Using the spin of an open shell in a 2-RDM bound: 7 electrons in 6 orbitals of the cyanomethyl radical with its C1–C2–N angle at 140°

The cyanomethyl radical (C₂H₂N, SMILES [CH2]C#N, with its heavy atoms numbered from the left), with its C1–C2–N angle set to 140°. Bond lengths in Å: C1–C2 1.35; C2–N 1.16. We keep 7 electrons in 6 localized ROHF/6-31G orbitals of the doublet, and freeze the other 14. Filled in the mean field: 1 = σ(C1–C2), 2 = sp(N), 3 = π(C2–N). Half filled: 4 = p(C1) − p(N). Empty: 5 = π*(C2–N), 6 = σ*(C1–C2).

H = Σ h_pq E_pq + ½ Σ (pq|rs)(E_pq E_rs − δ_qr E_ps), where E_pq = a_p†a_q + b_p†b_q, and a and b annihilate up and down electrons. Our bounds are for this finite model, defined by these rounded integrals, with h_pq = h_qp, (pq|rs) = (qp|rs) = (rs|pq) and all others zero. Repulsion integrals under 5 were replaced by their mean field. All energies are in millihartree.
h11 = −3396, h22 = −3035, h33 = −2956, h44 = −2346, h55 = −2573, h66 = −2149, h12 = 29, h16 = 149, h26 = 16, h34 = 95, h35 = 21, h45 = −210
(11|11) = 737, (11|22) = 253, (11|33) = 405, (11|44) = 457, (11|55) = 454, (11|66) = 677, (22|22) = 771, (22|33) = 461, (22|44) = 253, (22|55) = 456, (22|66) = 252, (33|33) = 492, (33|44) = 313, (33|55) = 493, (33|66) = 393, (44|44) = 484, (44|55) = 343, (44|66) = 471, (55|55) = 522, (55|66) = 449, (66|66) = 675
(13|13) = 29, (14|14) = 36, (15|15) = 29, (16|16) = 148, (23|23) = 39, (24|24) = 14, (25|25) = 47, (34|34) = 57, (35|35) = 132, (36|36) = 15, (45|45) = 65, (46|46) = 27, (56|56) = 31
(11|16) = −20, (11|26) = 9, (11|34) = 67, (11|35) = 107, (11|45) = −37, (22|16) = −37, (22|26) = −24, (22|34) = −115, (22|35) = −139, (22|45) = 117, (33|16) = −67, (33|26) = −7, (33|34) = −56, (33|45) = 66, (44|16) = 77, (44|26) = 5, (44|34) = 59, (44|45) = −71, (55|16) = −75, (55|26) = −6, (55|34) = −39, (55|35) = 20, (55|45) = 53, (66|26) = 8, (66|34) = 65, (66|35) = 96, (66|45) = −52
(13|14) = 24, (13|15) = 23, (13|25) = −5, (13|36) = −13, (13|46) = 10, (13|56) = −28, (14|15) = 8, (14|25) = −5, (14|46) = 26, (14|56) = −21, (15|25) = −9, (15|36) = −19, (15|46) = −5, (15|56) = −24, (16|26) = 5, (16|34) = 29, (16|35) = −50, (16|45) = −49, (23|24) = −23, (23|25) = −40, (24|25) = 25, (25|36) = 5, (25|56) = 5, (26|34) = 7, (26|35) = 8, (26|45) = −7, (34|35) = 50, (34|45) = −55, (35|45) = −33, (36|46) = 7, (36|56) = 15, (46|56) = −10

How cheaply can we narrow the window on the energy E of the lowest doublet, and how much comes from its spin alone? The variational 2-RDM (two-electron reduced density matrix) lower bound, or bootstrap, is a semidefinite program. Its unknowns are the one- and two-body moments (expectation values), and it minimizes ⟨H⟩ under conditions that the true state meets. The moments that it finds, the minimizer, need not be those of any state. They can be taken real, and averaged over spin rotations and the changes of orbitals' signs that leave H unchanged. For an open shell, averaging over rotations makes the program smaller but the bound weaker. We start with the sum rules ⟨N⟩ = 7, ⟨E_pq N⟩ = 7⟨E_pq⟩ and ⟨S²⟩ = ¾, and with ⟨O†O⟩ ≥ 0 for every O that removes two electrons (the P condition), adds two (Q) or moves one (G). Our plan from the start is to take the state with Sz = S in place of the average over rotations. In the first step we compare that with some cheap conditions, and then we set a target for the gap. At each later step we try further conditions, going on to larger ones, up to a limit, if none gains much. We shortlist them by their results, and from that list keep the cheapest that meets the target, or else the cheapest that gains at least two thirds as much as the best.

For orbital 1, say, α1 = a1†a1, β1 = b1†b1, α1′ = 1 − α1, n1 = E11, m1 = 2 − n1, S1 is its spin, and z1, s1 and d1 project on zero, single and double occupation. A configuration lists the number of electrons in each orbital. The upper bound comes from a trial state, here the lowest doublet eigenvector, at −12895.092. Its main configurations, with their weights rounded down, are 222100 92.8%, 221110 2.8%, 220120 1.7%, 221200 0.85%, 220210 0.40%, 022102 0.32%. Numbers are computed in floating point unless they are called proved. Proved bounds are rounded outwards. Unproved energies and gains can be off by 1 in their last digit, as we round them so that they add up. Working uses the printed numbers, an expectation value given without working uses the unrounded moments, and a 0 may be a small number rounded.

Step 1. P, Q and G give −12903.855, which leaves a gap of 8.763. We show a few of the moments, rounded, in units of 10⁻⁴. We mostly pick ones that differ a lot from the trial state's, or that a test below depends on.
moment | meaning | trial state | minimizer
d5 | π*(C2–N) doubly occupied | 195 | 287
z1 | σ(C1–C2) empty | 36 | 60
m1m3 | holes in σ(C1–C2) times holes in π(C2–N) | 38 | 144
m1n6 | holes in σ(C1–C2) times electrons in σ*(C1–C2) | 190 | 293
S1·S5 | spin correlation of σ(C1–C2) and π*(C2–N) | 6 | 26
S3·S4 | spin correlation of π(C2–N) and orbital 4 | −129 | −85
E53² | a pair from π(C2–N) to π*(C2–N) | −2542 | −2858
Against the trial state, the minimizer changes the terms of H that move no electrons by +7.66. Among the others, it saves most on moving a pair from π(C2–N) to π*(C2–N) (−4.18), then a pair from σ(C1–C2) to σ*(C1–C2) (−2.86), then two electrons from σ(C1–C2) and π(C2–N) to π*(C2–N) and σ*(C1–C2) (−2.76).

To find the numbered tests, we scan thousands of simple inequalities and equations at the minimizer, and pick a few that it breaks, favouring short ones with a large estimated gain.

(1) The spin of π*(C2–N) can couple to σ(C1–C2) only while that holds one electron, and S1·S5 is −¾ in a singlet and ¼ in a triplet. So S1·S5 ≤ ¼ s1.
⟨¼ s1 − S1·S5⟩ = ¼(52) − 26 = −13, which is impossible. The trial state gives 7.

Erdahl's T2 condition is ⟨O†O + OO†⟩ ≥ 0 for any sum O of products of a creator followed by two annihilators. The three-body terms cancel. T2′ extends T2 by letting each of its two squares add its own single annihilators, on any of the same orbitals, to O.
(2) This tests the amplitude for moving two electrons from π(C2–N) and π*(C2–N) to σ(C1–C2) and σ*(C1–C2) with the T2′ operators u = a3†a1a6, v = α1′a5 and w = α6a5, writing (u,v) for ⟨u†v + vu†⟩.
(u,u) = ⟨α1α3′α6 + α1′α3α6′⟩ = ⟨α1′ − α1′α3′ − α1′α6 + α3′α6⟩ = 86 − 29 − 84 + 26 = −1, which is already impossible
(v,v) = ⟨α1′α5 + α1′α5′⟩ = ⟨α1′⟩ = 86
(w,w) = ⟨α5α6 + α5′α6⟩ = ⟨α6⟩ = 86
(u,v) = ⟨a1†a6†a5a3⟩ = 11
(u,w) = ⟨−a1†a6†a5a3⟩ = −11
(v,w) = ⟨α1′α6⟩ = 84
For O = u − v + w, (O,O) = −1 + 86 + 86 − 2(11) + 2(−11) − 2(84) = −41, which is impossible. The trial state gives 14.1.

T1 is like T2, but for products of three annihilators.
(3) This tests the amplitude for moving a pair from σ(C1–C2) to π(C2–N) with the T1 operators u = a1b1a6 and v = a3b3a6.
(u,u) = ⟨α1β1α6 + α1′β1′α6′⟩ = ⟨α6 + α1′β1′ − α1′α6 − β1′α6⟩ = 86 + 60 − 84 − 63 = −1, which is already impossible
(v,v) = ⟨α3β3α6 + α3′β3′α6′⟩ = ⟨α6 + α3′β3′ − α3′α6 − β3′α6⟩ = 86 + 264 − 26 − 40 = 284
(u,v) = ⟨a3†b3†b1a1⟩ = 65
For O = 6u − v, (O,O) = 36(−1) + 284 − 12(65) = −532, which is impossible. The trial state gives 118.

Braces limit O to some orbitals. Three sets in braces give the orbitals for each of O's three factors. We can ask that a few orbitals have a positive reduced density matrix, with only the electron numbers and spins that the other orbitals can complete. Its higher moments are new unknowns, shared with any other condition on those orbitals.
A condition's cost is its number of Lagrange multipliers: one for an equation or inequality, and r(r + 1)/2 for each spin block with r rows, which makes 2034 for P, Q and G. Its least eigenvalue is that of its matrix at the current minimizer, in the moments' units, with a row for each distinct product of operators. Its gain is the rise in the bound when we add it and solve again. A density matrix has a row for each allowed state. Higher moments are chosen to make the least eigenvalue as large as possible, even where kept conditions share them.
Instead of averaging over rotations, we can take the member |ψ⟩ of the multiplet with Sz = S. Its up and down moments are then separate unknowns, the sum rules say that N↑ − 4, N↓ − 3 and S₊ = Σ a_p†b_p annihilate it, and each block has one change in Sz instead of one spin.
To search for good orbitals for a type of condition, we estimate the gains of many choices, solve with up to three of the most promising, and list the best. Other candidates may just take the orbitals of a numbered test. In all we solve with 15 conditions, and list 9.
condition | cost | least eigenvalue | gain
(3) with any coefficients | 3 | −15 | 0.230
(2) with any coefficients | 6 | −15 | 0.441
T1 on {6}{1,3}{1,3} | 11 | −15 | 0.249
density matrix of {1,5} | 15 | −6.4 | 0.117
density matrices of {1,3,6}, {1,4,6}, {1,5,6} and {3,4,5} | 416 | −7.6 | 4.173
T1 on {1,3,4,5,6} | 875 | −66 | 5.638
T2 on {1,3,5,6}†{1,6}{1,4,5,6} | 1386 | −44 | 3.233
T2′ on {1,3,4,5}†{1,6}{4,5,6} | 1695 | −54 | 3.135
P, Q and G for Sz = S | 5772 | – | 6.039
Taking Sz = S gains most in this table, but we put a low cap on the others' cost. Adding all of T1 instead would gain 6.775 at a cost of 2695. As planned, we take Sz = S from now on, and the gap falls to 2.724. We set a target of 0.4.

Step 2.
moment | meaning | trial state | minimizer
m1n6 | holes in σ(C1–C2) times electrons in σ*(C1–C2) | 190 | 237
n5n6 | electrons in π*(C2–N) times electrons in σ*(C1–C2) | 45 | 101
α4 − β4 | spin density of orbital 4 | 9420 | 9390
α5 − β5 | spin density of π*(C2–N) | 253 | 267
E61² | a pair from σ(C1–C2) to σ*(C1–C2) | −1165 | −1291

The negative eigenvalues of the whole T2 matrix, over spin orbitals, add up to −2111 in those units, with most weight on products of the orbitals 5†16 (3%), 3†16 (3%), 1†16 (3%) and 4†16 (3%).

(4) X = β4 + β6 − β1′ takes integer values, so X(X − 1) ≥ 0.
⟨½X(X − 1)⟩ = ⟨β1′ − β1′β4 − β1′β6 + β4β6⟩ = 72 − 25 − 66 + 14 = −5, which is impossible. The trial state gives 4.2.

(5) In a doublet, the spins of σ(C1–C2) and σ*(C1–C2) are correlated equally along every axis, since 3 S1z S6z − S1·S6 has spin 2, which can't couple ½ to ½.
⟨3 S1z S6z − S1·S6⟩ = ⟨−½ α1′α6 + ½ β1′α6 + ½ α1′β6 + a1†b6†b1a6 − ½ β1′β6⟩ = −½(67) + ½(55) + ½(49) + 12 − ½(66) = −2.5, which is impossible.

Spin-resolved P, Q and G count only the part of O|ψ⟩ whose spin equals its Sz = M ≥ 0. With O′ = [S₊, O] and O″ = [S₊, O′], its squared norm is ⟨O†O⟩ − ⟨O′†O′⟩/(2M + 2) + ⟨O″†O″⟩/(2(2M + 2)(2M + 3)). The quadrupole sum rules say that all two-body operators of spin 2 have zero expectation in a doublet. The Brillouin conditions are ⟨[H, E_pq]⟩ = 0, which holds in any eigenstate.
We solve with 13 conditions, and list 10.
condition | cost | least eigenvalue | gain
Brillouin conditions | 15 | – | 0.000
(4) for every choice of orbitals | 20 | – | 0.037
quadrupole sum rules | 120 | – | 0.214
density matrix of {1,4,6} | 218 | – | 0.362
T2′ on {3,4,5}†{1,6}{1,6} | 662 | −14 | 0.335
spin-resolved Q | 786 | −9.5 | 0.062
spin-resolved P | 786 | −12 | 0.040
density matrices of {1,2,6}, {1,3,6}, {1,4,6} and {1,5,6} | 872 | – | 0.682
T2 on {1,3,5}†{1,6}{1,3,6} | 1212 | −13 | 0.489
spin-resolved G | 3294 | −21 | 0.469
Nothing comes from the Brillouin conditions, since P, Q and G are the same in any orbitals, so that no rotation of the minimizer can lower its energy. We keep the density matrices of {1,2,6}, {1,3,6}, {1,4,6} and {1,5,6}, and the gap falls to 2.042.

Step 3.
moment | meaning | trial state | minimizer
m1n6 | holes in σ(C1–C2) times electrons in σ*(C1–C2) | 190 | 224
n5n6 | electrons in π*(C2–N) times electrons in σ*(C1–C2) | 45 | 90
α4 − β4 | spin density of orbital 4 | 9420 | 9406
α5 − β5 | spin density of π*(C2–N) | 253 | 257
E61² | a pair from σ(C1–C2) to σ*(C1–C2) | −1165 | −1247

The negative eigenvalues of T1 add up to −283, led by 136 (10%), 156 (9%), 146 (7%) and 356 (6%). Those of T2 add up to −1446, led by 5†16 (3%), 6†16 (3%), 5†36 (3%) and 3†16 (3%).

(6) This tests the amplitude for moving two electrons from σ(C1–C2) and π*(C2–N) to π(C2–N) and σ*(C1–C2) with the T1 operators u = a1b3a6, v = a1a3b6, w = a1a4b6 and x = a1b1a5.
(u,u) = ⟨α1β3α6 + α1′β3′α6′⟩ = ⟨α6 + α1′β3′ − α1′α6 − β3′α6⟩ = 75 + 25 − 62 − 31 = 7
(v,v) = ⟨α1α3β6 + α1′α3′β6′⟩ = ⟨β6 + α1′α3′ − α1′β6 − α3′β6⟩ = 66 + 5 − 45 − 13 = 13
(w,w) = ⟨α1α4β6 + α1′α4′β6′⟩ = ⟨α1′ − α1′α4 − α1′β6 + α4β6⟩ = 67 − 54 − 45 + 53 = 21
(x,x) = ⟨α1β1α5 + α1′β1′α5′⟩ = ⟨α5 + α1′β1′ − α1′α5 − β1′α5⟩ = 525 + 45 − 23 − 33 = 514
(u,v) = ⟨−a3†b6†b3a6⟩ = 6
(u,w) = ⟨−a4†b6†b3a6⟩ = 12
(u,x) = ⟨a6†b3†b1a5⟩ = 66
(v,w) = ⟨−a4†a3α1′ + a4†a3β6⟩ = −(−3) + (−11) = −8
(v,x) = ⟨−a3†b6†b1a5⟩ = −6
(w,x) = ⟨−a4†b6†b1a5⟩ = 50
For O = 10u − 4v − 4w − x, (O,O) = 100(7) + 16(13) + 16(21) + 514 − 80(6) − 80(12) − 20(66) + 32(−8) + 8(−6) + 8(50) = −906, which is impossible. The trial state gives 200. Mixing in 906/1106 ≈ 82% of the trial state would repair it, so alone it can close at most that much of the gap.

(7) In a doublet, the spins of π*(C2–N) and σ*(C1–C2) are correlated equally along every axis, since S5·S6 − 3 S5z S6z has spin 2, which can't couple ½ to ½.
⟨S5·S6 − 3 S5z S6z⟩ = ⟨−½ α5α6 + ½ β5α6 + ½ α5β6 − a5†b6†b5a6 − ½ β5β6⟩ = −½(27) + ½(24) + ½(27) − 10 − ½(12) = −4, which is impossible.

We solve with 22 conditions, and list 12. From a long list like this one we also drop some at random, but never the best of all.
condition | cost | least eigenvalue | gain
(6) alone | 1 | – | 0.048
quadrupole sum rules | 120 | – | 0.189
T1 on {1}{5,6}{1,3,4} | 230 | −10 | 0.138
T2 on {1,6}†{3,4,5}{3,4,5} | 642 | −16 | 0.422
spin-resolved Q | 786 | −8.9 | 0.053
spin-resolved P | 786 | −11 | 0.039
density matrices of {1,3,4}, {3,4,5}, {3,4,6} and {4,5,6} | 872 | – | 0.234
T2 on {1,3,5}†{1,6}{1,3,6} | 1212 | −9.6 | 0.269
T2 on {1,2,6}†{3,4,5}{3,4,5} | 1422 | −17 | 0.477
T1 on {1,4,6}{1,4,5,6}{3,4,5,6} | 2180 | −18 | 1.130
T1 on {1,3,4,5,6} | 2660 | −18 | 1.185
spin-resolved G | 3294 | −23 | 0.369
We keep T1 on {1,4,6}{1,4,5,6}{3,4,5,6}, and the gap falls to 0.912.

Step 4.
moment | meaning | trial state | minimizer
m2n5 | holes in sp(N) times electrons in π*(C2–N) | 40 | 55
n5n6 | electrons in π*(C2–N) times electrons in σ*(C1–C2) | 45 | 73
α2 − β2 | spin density of sp(N) | 0 | 4
α4 − β4 | spin density of orbital 4 | 9420 | 9405
E61E53 | electrons from σ(C1–C2) to σ*(C1–C2) and from π(C2–N) to π*(C2–N) | 724 | 757
Against the trial state, the minimizer changes the terms of H that move no electrons by +1.54. Among the others, it saves most on moving two electrons from σ(C1–C2) and π(C2–N) to π*(C2–N) and σ*(C1–C2) (−0.38), then a pair from σ(C1–C2) to σ*(C1–C2) (−0.26), then an electron from orbital 4 to π*(C2–N) (−0.23).

The negative eigenvalues of T1 add up to −98, led by 146 (9%), 156 (8%), 355 (7%) and 255 (6%). Those of T2 add up to −614, led by 5†16 (3%), 3†16 (3%), 6†16 (2%) and 5†35 (2%).

(8) This tests the amplitude for moving an electron from σ(C1–C2) to sp(N) with the T1 operators u = b2b3b5, v = b1b3b5 and w = b3b5b6.
(u,u) = ⟨β2β3β5 + β2′β3′β5′⟩ = ⟨β5 + β2′β3′ − β2′β5 − β3′β5⟩ = 265 + 4 − 13 − 254 = 2
(v,v) = ⟨β1β3β5 + β1′β3′β5′⟩ = ⟨β5 + β1′β3′ − β1′β5 − β3′β5⟩ = 265 + 15 − 15 − 254 = 11
(w,w) = ⟨β3β5β6 + β3′β5′β6′⟩ = ⟨β3′ − β3′β5 − β3′β6 + β5β6⟩ = 585 − 254 − 16 + 9 = 324
(u,v) = ⟨−b2†b1β3′ + b2†b1β5⟩ = −(−4) + 4 = 8
(u,w) = ⟨−b6†b2β3′ + b6†b2β5⟩ = −(−26) + 1 = 27
(v,w) = ⟨−b6†b1β3′ + b6†b1β5⟩ = −(−5) + 9 = 14
For O = 16u − 8v − w, (O,O) = 256(2) + 64(11) + 324 − 256(8) − 32(27) + 16(14) = −1148, which is impossible. The trial state gives 1408. So alone it can close at most 1148/2556 ≈ 45% of the gap.

We solve with 21 conditions, and list 12.
condition | cost | least eigenvalue | gain
(8) alone | 1 | – | 0.010
(8) with any coefficients | 6 | −3.3 | 0.011
quadrupole sum rules | 120 | – | 0.073
density matrix of {3,4,5} | 218 | – | 0.043
spin-resolved P | 786 | −2.9 | 0.014
spin-resolved Q | 786 | −1.2 | 0.018
T1 on {1,3,4,5,6} | 2660 | −2.5 | 0.055
T1 on {1,2,3,4,5} | 2660 | −5.4 | 0.117
spin-resolved G | 3294 | −15 | 0.090
T2 on {1,2,3,5}†{1,3,6}{1,5,6} | 7080 | −2.9 | 0.071
all of T1 | 8610 | −7.4 | 0.514
T2 on {1,3,5,6}†{1,3,4,5}{1,3,5,6} | 19196 | −3.5 | 0.105
The last addition has cut the gain of T1 on {1,3,4,5,6} from 1.185 to 0.055. We keep all of T1, and the gap falls to 0.398.

That meets the target. All three spin-resolved conditions and the quadrupole sum rules, in place of our additions, would leave 1.942. Leaving out each addition in turn would lose 0.004, 0.000 and 0.514. So T1 on {1,4,6}{1,4,5,6}{3,4,5,6}, the costliest that the target can spare, could now be dropped, which would save 2180 and leave a gap of 0.398. For comparison, P, Q and G for Sz = S would leave 0.402 with all of T1 at a cost of 8610, or 0.036 with all of T2′ at a cost of 109632.

For the conditions that we kept, the Lagrange multipliers write H as a constant plus terms with nonnegative expectation values (a sum-of-squares certificate, too long to print). Rounding them and the trial state, checking in exact arithmetic and rounding the result outwards proves −12895.491 ≤ E ≤ −12895.092.
Evaluating the certificate in the trial state shows where the remaining gap is, rounded so as to add up: 0.009 in P, 0.033 in Q, 0.174 in G, 0.008 in the density matrices of {1,2,6}, {1,3,6}, {1,4,6} and {1,5,6} and 0.174 in all of T1. The other condition has under 0.001.